Particular solutions in a convex hexagon

The vertices are A(0, 0), B(3, 0), C(5, 2), D(3, 3), E(1, 3) and F(0, 2), anticlockwise. Enclose the lowest eigenvalues of the continuum −∇² with hard walls.

Bounds are rounded outwards (lower ones down, upper ones up), and the relative error ε is rounded up.

In polar coordinates about a corner, with θ = 0 on the next side and continuous across the polygon, write [ν] = J_ν(1.33r) sin νθ. If ν is a multiple of 180°/angle, this vanishes on both adjacent sides. The sum u of the terms below solves −∇²u = 1.33²u exactly, and is fitted to be small on the walls. Every fit starts from an accurate finite-element estimate of the level.

corner | angle | terms | r, θ at (2, 1.4) | value there
A | 90° | −3.59[2] − 3.11[4] | 2.441, 35.0° | −1.9566
B | 135° | 2.22[4/3] − 3.49[8/3] + 0.81[4] | 1.720, 80.5° | 1.6096
C | 71.57° | −5.02[2.515] | 3.059, 37.9° | −2.1755
D | 153.43° | 0.99[1.173] + 0.89[2.346] − 3.82[3.519] − 5.41[4.693] | 1.887, 58.0° | 1.0731
E | 135° | 1.81[4/3] − 4.11[8/3] + 0.41[4] | 1.887, 77.0° | 1.4240
F | 135° | 1.33[4/3] − 2.47[8/3] − 1.57[4] | 2.088, 73.3° | 1.0271

side | u at its midpoint, corner by corner | proved bound on its size along the side
AB | −0.4210 + 2.2048 − 0.9582 − 0.8248 = 0.0008 | 0.0096
BC | −0.836 − 0.664 + 1.277 + 0.248 = 0.025 | 0.026
CD | 0.1478 − 0.8824 + 0.8844 − 0.1499 = −0.0001 | 0.014
DE | 0.4439 − 0.4667 − 0.7347 + 0.7585 = 0.0010 | 0.0080
EF | −0.2350 + 0.7970 + 0.2869 − 0.8450 = 0.0039 | 0.0083
FA | 1.4067 + 1.2629 − 1.8916 − 0.7746 = 0.0034 | 0.0093

On the disc of radius 1.4 about (2, 1.4), the angular mean of u is 1.002 J₀(1.33r), whose square integrates to 1.002²π×1.4²(J₀² + J₁²), with J₀ = 0.304 and J₁ = 0.582 at the rim. So ‖u‖ ≥ 1.63. Then ε = (wall maximum)√area/‖u‖ ≤ 0.026√11.5/1.63 ≤ 0.055, and Moler–Payne puts a level between 1.33²/(1 ± ε), in [1.67, 1.88]. It is λ₁, since finite elements prove λ₂ ≥ 3.62. Longer sums, with the wavenumber refitted, give:

terms | relative error ε | lower | upper | time
24 | 0.0040 | 1.770 | 1.785 | 0.3 s
32 | 3.0×10⁻⁵ | 1.77774 | 1.77786 | 0.3 s
40 | 1.8×10⁻⁶ | 1.7777943 | 1.7778008 | 0.4 s
48 | 7.8×10⁻⁸ | 1.77779745 | 1.77779774 | 0.4 s

With one corner left out and all 40 terms placed at the others, ε is 0.020 without B (ν = 4/3), 0.018 without D (ν = 1.173), 0.012 without E (ν = 4/3), 0.011 without F (ν = 4/3), 0.00021 without C (ν = 2.515) and 1.1×10⁻⁵ without A (ν = 2).

Higher levels are enclosed in the same way, and numbered by finite-element bounds on their neighbours.

level | the one before ≤ | the next ≥ | ε, 48 terms | enclosure
2 | 1.78 | 5.24 | 5.4×10⁻⁷ | 3.6547802 to 3.6547843
3 | 3.66 | 6.19 | 4.7×10⁻⁷ | 5.3003932 to 5.3003982
4 | 5.31 | 7.81 | 8.2×10⁻⁷ | 6.282917 to 6.282929